Delsarte–Yudin bounds for 77 particles on the sphere S³ with the Riesz repulsion 1/r⁴

N = 77 classical particles lie on the unit sphere in ℝ⁴, and r is the chord between two. The energy E sums 1/r⁴ over all 2926 pairs, and E₀ is its minimum.

Bounds are rounded outwards (lower ones down, upper ones up). Gaps come from the printed bounds, and shares of the gap are rounded so that they add up.

With t = x·y = 1 − r²/2, a pair has f(t) = 1/(2 − 2t)². The zonal polynomials of S³ are P₁ = t, P₂ = (4t² − 1)/3, P₃ = 2t³ − t, P₄ = (16t⁴ − 12t² + 1)/5, P₅ = (16t⁵ − 16t³ + 3t)/3, P₆ = (64t⁶ − 80t⁴ + 24t² − 1)/7, P₇ = 16t⁷ − 24t⁵ + 10t³ − t, … By the addition theorem, each structure factor S_k = 1 + (2/77) Σ_pairs P_k(t) is a sum of squares. For h = Σ c_k P_k,
E = 2964.5 c₀ − 38.5 h(1) + Σ_pairs (f − h) + 38.5 Σ_(k≥1) c_k S_k,
so E₀ ≥ 2964.5 c₀ − 38.5 h(1) if h ≤ f and c₁, c₂, … ≥ 0.

Where should h touch f? The uniform moments are ⟨t^j⟩ = 0, 1/4, 0, 1/8, 0, 5/64, 0, 7/128, 0, … If S₁ to S_m vanished, a particle's 76 partners would have Σ t^j = 77⟨t^j⟩ − 1 = −1, 73/4, −1, 69/8, −1, 321/64, −1, 411/128, −1, … up to j = m. Rule m, the Gauss or Radau quadrature for these sums, puts w partners at each root t of a polynomial. As f's derivatives are nonnegative, its Hermite interpolant there is an h ≤ f. Each has c_k ≥ 0, and proves E₀ ≥ 38.5 Σ w f. The last column is the rule's own 1 + Σ w P_(m+1)(t), which no real configuration can make negative. All entries are calculated from the unrounded t and w.
m | polynomial | t (w) | f(t) | lower bound | S_(m+1)
1 | 76t + 1 | −0.013 (76) | 0.2435 | 712 | −24
2 | (t + 1)(100t − 23) | −1 (15.02), 0.230 (60.98) | 0.06250, 0.4217 | 1026 | −27
3 | 96t² + 4t − 23 | −0.511 (37.4), 0.469 (38.6) | 0.1095, 0.8869 | 1475 | −13
4 | (t + 1)(138t² − 38t − 23) | −1 (5.28), −0.293 (41.68), 0.569 (29.03) | 0.06250, 0.1495, 1.343 | 1753 | −14
5 | 126t³ + 12t² − 59t − 2 | −0.717 (18.32), −0.034 (37.25), 0.656 (20.43) | 0.08478, 0.2339, 2.110 | 2054 | −8.2
6 | (t + 1)(912t³ − 222t² − 342t + 37) | −1 (2.4), −0.558 (24.13), 0.104 (33.09), 0.698 (16.38) | 0.06250, 0.1029, 0.3115, 2.734 | 2222 | −7.8
7 | 752t⁴ + 160t³ − 504t² − 60t + 37 | −0.822 (9.65), −0.353 (25.76), 0.233 (27.34), 0.729 (13.25) | 0.07534, 0.1366, 0.4245, 3.413 | 2351.0 | −4.0
8 | (t + 1)(2960t⁴ − 224t³ − 1776t² + 84t + 111) | −1 (1.18), −0.716 (13.53), −0.242 (25.16), 0.292 (24.11), 0.741 (12.02) | 0.06250, 0.08493, 0.1621, 0.4988, 3.737 | 2396.6 | −1.7
9 | 352t⁵ + 240t⁴ − 256t³ − 144t² + 30t + 9 | −0.912 (3.64), −0.633 (14.13), −0.192 (23.7), 0.311 (22.81), 0.744 (11.72) | 0.06838, 0.09375, 0.1761, 0.5261, 3.818 | 2405.9 | 4.5
At m = 10, the rule has a root outside (−1, 1). Rule 9 has S₁₁ = 6.7, S₁₂ = −3.4, S₁₃ = −1.8, S₁₄ = 2.2, S₁₅ = 0.27.

For an explicit h of degree 6, round the nodes to −1, −0.6, −0.6, 0.1, 0.1, 0.7, 0.7 (doubled where h is tangent). Calculated unrounded and shown to 4 decimals, f's divided differences are
order 0: 0.0625, 0.0977, 0.0977, 0.3086, 0.3086, 2.7778, 2.7778
order 1: 0.0879, 0.1221, 0.3014, 0.6859, 4.1152, 18.5185
order 2: 0.0854, 0.2562, 0.5492, 5.7156, 24.0055
order 3: 0.1552, 0.4186, 3.9741, 30.4832
order 4: 0.2395, 2.735, 20.3916
order 5: 1.468, 13.582
order 6: 7.1259
h = 0.0625 + 0.0879(t + 1) + 0.0854(t + 1)(t + 0.6) + 0.1552(t + 1)(t + 0.6)² + 0.2395(t + 1)(t + 0.6)²(t − 0.1) + 1.468(t + 1)(t + 0.6)²(t − 0.1)² + 7.1259(t + 1)(t + 0.6)²(t − 0.1)²(t − 0.7)
= 0.2362 + 0.7398t + 0.0995t² − 2.8209t³ + 1.2514t⁴ + 10.7316t⁵ + 7.1259t⁶
= 0.9743 + 2.683 P₁ + 3.7848 P₂ + 3.9554 P₃ + 3.1746 P₄ + 2.0122 P₅ + 0.7794 P₆.
Here f − h = (t + 1)(t + 0.6)²(t − 0.1)²(t − 0.7)² f⁽⁷⁾(ξ)/5040 ≥ 0, h(1) = 17.364 and E₀ ≥ 2219.

Rule 9 violates S₁₂ ≥ 0. Linear programs go further, with h ≤ f proved in interval arithmetic.
degree | k > 9 held at S_k ≈ 0 | nearest shells t (w) with w ≥ 0.01, uncertified | lower bound | next S_k ≤ −0.002 (k ≤ 28) | seconds
12 | 12 | −0.176 (22.7), 0.314 (22.5), 0.744 (11.68) | 2406.9 | S₁₃ = −4.7 | 0.09
13 | 12, 13 | −0.084 (15.16), 0.325 (21.23), 0.745 (11.57) | 2409.3 | S₁₄ = −3.0 | 0.1
14 | 12, 13, 14 | 0.034 (10.66), 0.34 (19.25), 0.746 (11.47) | 2411.1 | S₁₅ = −2.2 | 0.1
15 | 12, 13, 14, 15 | 0.125 (10.65), 0.357 (16.53), 0.747 (11.39) | 2412.4 | S₁₉ = −1.1 | 0.1
28 | 12, 13, 14, 15, 19, 23, 24 | 0.148 (10.67), 0.361 (15.71), 0.747 (11.38) | 2412.6 | – | 0.2

The best of 1000 numerical descents has, numerically, 25 kinds of site, with t from −1 to 0.783. Its verified energy gives 2412.6 ≤ E₀ ≤ 2431.7. Relative to the upper bound, the gap is 71% at degree 1, 58% at 2, 39% at 3, 28% at 4, 16% at 5, 8.6% at 6, 3.3% at 7, 1.4% at 8, 1.1% at 9, 1.0% at 12, 0.92% at 13, 0.85% at 14, 0.79% at 15 and 0.79% at 28.

Of the remaining gap of 19.1, Σ (f − h) supplies 45.4% (all shares are uncertified, and from unrounded values). Here the trial's pairs are assigned to the relaxed optimum's nearest shell in t, for the first 7 of 9:
r | partners, relaxed | partners, trial | share of gap
0.712 | 11.4 | 11.64 | 37.4%
1.130 | 15.7 | 15.82 | 7.0%
1.306 | 10.7 | 10.13 | 0.2%
1.508 | 3.08 | 7.01 | under 0.1%
1.579 | 17.2 | 12.78 | under 0.1%
1.719 | 5.18 | 6.39 | under 0.1%
1.830 | 5.32 | 1.87 | under 0.1%
The S_k supply 54.6%, with 19.3% from those that the next table leaves out. Forbidding P_k at degree 28 adds the last column to the relative gap. A 0 means zero within the solvers' tolerance.
k | c_k | relaxed S_k | trial S_k | share of gap | loss
1 | 3.49 | 0 | 1.5×10⁻⁵ | under 0.1% | 87%
2 | 5.30 | 0 | 7.9×10⁻⁵ | 0.1% | 65%
7 | 1.78 | 0 | 0.011 | 4.1% | 6.9%
8 | 0.765 | 0 | 0.072 | 11.2% | 1.7%
9 | 0.195 | 0 | 0.20 | 7.9% | 0.19%
10 | 0 | 6.2 | 6.4 | 0% | 0
11 | 0 | 1.8 | 0.16 | 0% | 0
12 | 0.0593 | 0 | 1.0 | 12.0% | 0.17%

No slack term can exceed the gap, so a ground state has every r ≥ 0.4 (by interval bounds on the last f − h; the trial's least is 0.659) and S₁ ≤ 19.1/(38.5c₁) ≤ 0.15, or |Σx| ≤ 3.4.